Completing the square for H₅⁴⁺ as a piece of the triangular lattice

Nuclei 1–5, each of charge 1, are fixed in the xy plane at (0,2), (1,1), (2,0), (3,1) and (4,2), with x in units of 0.4 and y in units of 0.4√3. An electron in ℝ³, at distances r₁, …, r₅ from them, has H = −½Δ − 1/r₁ − … − 1/r₅ in atomic units. We bound its ground energy E from below by an inequality that holds point by point.

Bounds are rounded outwards (lower ones down, upper ones up), and the proved floor on W also leaves a small margin. Gaps, and the percentages of them closed, come from the printed numbers.

For any real vector field F, ‖∇ψ + Fψ‖² ≥ 0 shows that E is at least the infimum of W = V + ½div F − ½|F|², V being H's potential. With unit vectors uᵢ pointing away from the nuclei, div uᵢ = 2/rᵢ. So F = u₁ + u₂ + u₃ + u₄ + u₅ cancels V exactly, but reaches |F| = 5 far away and proves only E ≥ −12.5.

The point group C₂v makes the sites within {1,5} and {2,4} equivalent. The distances are
site | to 1 | to 2 | to 3 | to 4 | to 5
1 | 0 | 0.8 | 1.6 | 1.39 | 1.6
2 | 0.8 | 0 | 0.8 | 0.8 | 1.39
3 | 1.6 | 0.8 | 0 | 0.8 | 1.6

Keep those cusps but let F = Σ fᵢuᵢ weaken with tᵢ = rᵢ/(rᵢ + 1). Then V + ½div F = Σ [(fᵢ − Zᵢ)/rᵢ + ½uᵢ·∇fᵢ], Zᵢ being the charges. Tuning the coefficients, and then searching among round ones nearby, gives
f₁ = 1 − 1.5t₁ − 2.5t₁² + 0.5t₁t₂ + 0.5t₁t₃ + 0.5t₁t₅,
f₂ = 1 − 2t₂ − 0.5t₂² + 2.5t₂t₁ + 1.5t₂t₃ + t₂t₄ + t₂t₅,
f₃ = 1 − t₃ − 3t₃²,
and the others by symmetry. Far away every t is 1, so Σ fᵢ = 2×(−1.5) + 2×4.5 + (−3) = 3 and W = −4.5. At some nearer points, in floating point, with W from the two rounded columns before it:
point | all tᵢ | all fᵢ | V + ½div F | ½F² | W
centroid | 0.49 0.30 0.45 0.30 0.49 | −0.04 1.17 −0.07 1.17 −0.04 | −3.886 | 0.272 | −4.158
midway 1–2 | 0.29 0.29 0.55 0.51 0.59 | 0.57 1.14 −0.44 1.31 −0.36 | −3.752 | 0.657 | −4.409
midway 2–3 | 0.55 0.29 0.29 0.41 0.59 | −0.25 1.19 0.47 1.22 −0.39 | −3.659 | 0.420 | −4.079
midway 2–4 | 0.51 0.29 0.41 0.29 0.51 | −0.12 1.16 0.09 1.16 −0.12 | −3.888 | 0.031 | −3.919
midway 1–4 | 0.41 0.29 0.51 0.41 0.51 | 0.24 1.16 −0.31 1.22 −0.09 | −3.820 | 0.765 | −4.585
At a nucleus W stays finite, but can depend on the direction of approach: −4.29 ± 0.25 at 1, −4.13 ± 0.67 at 2 and −4.26 ± 0.24 at 3. The lowest value that a search finds is −4.859, at the distances 0.97, 0.78, 1.3, 0.79, 0.97 from the nuclei. Points prove nothing between them, so interval arithmetic covers space, up to symmetry, with about 80000 boxes, and proves W ≥ −4.87 in all of them and beyond. Hence E ≥ −4.87.

W is concave in the coefficients, so tuning them is a convex problem. The proved floors below come from unrounded coefficients, tuned with a penalty on their size and a margin far away to spare boxes; the last column is the optimum without those, on sample points and uncertified. If ten million boxes give no proof, the penalty is raised, and the table counts only the last try. Gaps are measured from the top of −4.5706 ≤ E ≤ −4.5687, which 14 Sturmian shells give in 1.8 s.
terms in fᵢ | coefficients | E ≥ | gap/(−E) | boxes | time | optimum
tᵢ | 3 | −6.43 | 41% | 6000 | 0.4 s | −6.40
up to tᵢ² | 6 | −5.4 | 18% | 20000 | 0.3 s | −5.38
up to tᵢ⁴ | 12 | −5.25 | 15% | 600000 | 1.1 s | −5.14
up to tᵢ², tᵢtⱼ | 16 | −4.668 | 2.2% | 2000000 | 7.1 s | −4.659
up to tᵢ³, tᵢtⱼ | 19 | −4.638 | 1.5% | 2000000 | 8.4 s | −4.634
up to tᵢ⁴, tᵢtⱼ, tᵢ²tⱼ, tᵢtⱼ² | 42 | −4.602 | 0.73% | 3000000 | 12 s | −4.585

From the optimum −5.38, two more powers of tᵢ close 30% of the gap, and the products tᵢtⱼ instead close 89%. Leaving out one product and its symmetric partners lowers the optimum −4.659 to −4.793 for t₁t₂ (0.8 apart), −4.739 for t₁t₃ (1.6 apart) and −4.714 for t₂t₃ (0.8 apart), but widens the fourth row's optimal gap by under a fifth for t₁t₄ (1.39 apart), t₁t₅ (1.6 apart) or t₂t₄ (0.8 apart).